Thermal correlation of the spin-½ XXZ model on the ruby lattice at T = 12

The infinite ruby lattice has sites A to F in each cell (x,y). The bonds are A–B, A–C, A–D(−1,0), A–E(0,−1), B–C, B–D, B–F(0,−1), C–E, C–F(−1,0), D–E, D–F, E–F and their translates, where a bare letter means cell 0. Each site has Pauli matrices X, Y, Z, and H is the sum of XᵢXⱼ + YᵢYⱼ + 2 ZᵢZⱼ over bonds. Bound ⟨Z₁Z₂⟩, where spin 1 is on A and spin 2 is on B, in any equilibrium state at temperature T = 12 that has all of H's symmetries.

Bounds are rounded outwards (lower ones down, upper ones up), unless marked "about". Gaps come from the printed numbers.

In equilibrium no local operator a can lower the free energy, which gives the energy–entropy balance ⟨a†[H,a]⟩/T ≥ ⟨a†a⟩ ln(⟨a†a⟩/⟨aa†⟩). The right side is convex, and so at least its tangent (1 + t)⟨a†a⟩ − c⟨aa†⟩ whenever c ≥ eᵗ.

Number the nearby sites 3 = C, 4 = D(−1,0), 5 = E(0,−1), 6 = D, 7 = F(0,−1). Then [H, X₁] = −2iZ₁Y₂ + 4iY₁Z₂ − 2iZ₁Y₃ + 4iY₁Z₃ − 2iZ₁Y₄ + 4iY₁Z₄ − 2iZ₁Y₅ + 4iY₁Z₅ and [H, Z₁] = −2iY₁X₂ + 2iX₁Y₂ − 2iY₁X₃ + 2iX₁Y₃ − 2iY₁X₄ + 2iX₁Y₄ − 2iY₁X₅ + 2iX₁Y₅, and so on. Symmetry, with complex conjugation, reduces the averages needed below to m₁ = ⟨Z₁Z₂⟩, m₂ = ⟨X₁X₂⟩, m₃ = ⟨X₁X₄⟩, m₄ = ⟨Z₁Z₄⟩, m₅ = ⟨Z₂Z₄⟩ and m₆ = ⟨Z₂Z₅⟩. Each inequality is scaled to whole numbers.

For a lower bound:
The positive operator (1 + Z₂Z₃)(1 + Z₁Z₃) gives 1 + 3m₁ ≥ 0.
So m₁ ≥ −1/3.

For an upper bound:
a = X₂ − X₁ + iY₁Z₂ − iZ₁Y₂ has ⟨a†a⟩ = 4 + 4m₁, ⟨aa†⟩ = 4 − 4m₁ − 8m₂ and ⟨a†[H,a]⟩ = −24 − 56m₁ − 16m₂ − 32m₃ − 32m₄ − 16m₅ − 16m₆, and with t = 1/2, c = 5/3 gives −1 − 13m₁ − 11m₂ − 2m₃ − 2m₄ − m₅ − m₆ ≥ 0.
a = X₂ + X₁ − iY₁Z₂ − iZ₁Y₂ has ⟨a†a⟩ = 4 + 4m₁, ⟨aa†⟩ = 4 − 4m₁ + 8m₂ and ⟨a†[H,a]⟩ = −8 − 40m₁ − 16m₂ − 32m₃ − 32m₄ − 16m₅ − 16m₆, and with t = 1, c = 11/4 gives 7 − 67m₁ + 62m₂ − 8m₃ − 8m₄ − 4m₅ − 4m₆ ≥ 0.
The positive operator (1 + Z₂Z₅)(1 + Z₁Z₅) gives 1 + m₁ + m₄ + m₆ ≥ 0.
The positive operator (1 + Z₂Z₄)(1 + Z₁Z₄) gives 1 + m₁ + m₄ + m₅ ≥ 0.
Added with weights 17, 3, 29, 29, these make 62 − 364m₁ − m₂ − 58m₃ ≥ 0. As no m exceeds 1 in size, m₁ ≤ 121/364, about 0.332.

Imposing this for every a on k connected sites, at 12 equally spaced t up to ±1.1, with stationarity and positive density matrices on k + 1 sites, is a semidefinite program. Gaps are relative to the size of a 14-site cluster's uncertified −0.14.
k | shapes of k sites | unknown averages | m₁ ≥ | m₁ ≤ | gap | time
1 | 1 | 4 | −1.000 | 1.000 | 1429% | 0.07 s
2 | 2 | 10 | −0.334 | 0.050 | 274% | 0.2 s
3 | 4 | 121 | −0.217 | −0.033 | 131% | 4 s

At k = 3, the range is [−0.334, 1.000] without the balance inequalities, [−0.334, 0.016] with only the negative t, [−0.217, −0.029] with only the positive t, and [−0.228, −0.029] with four t up to ±0.9. Leaving out stationarity changes neither end by as much as 0.001. At other temperatures, with the t spaced to suit, it is [−0.046, −0.032] at T = 48, [−0.099, −0.046] at T = 24, [−0.334, 0.056] at T = 6 and [−0.334, 0.199] at T = 3.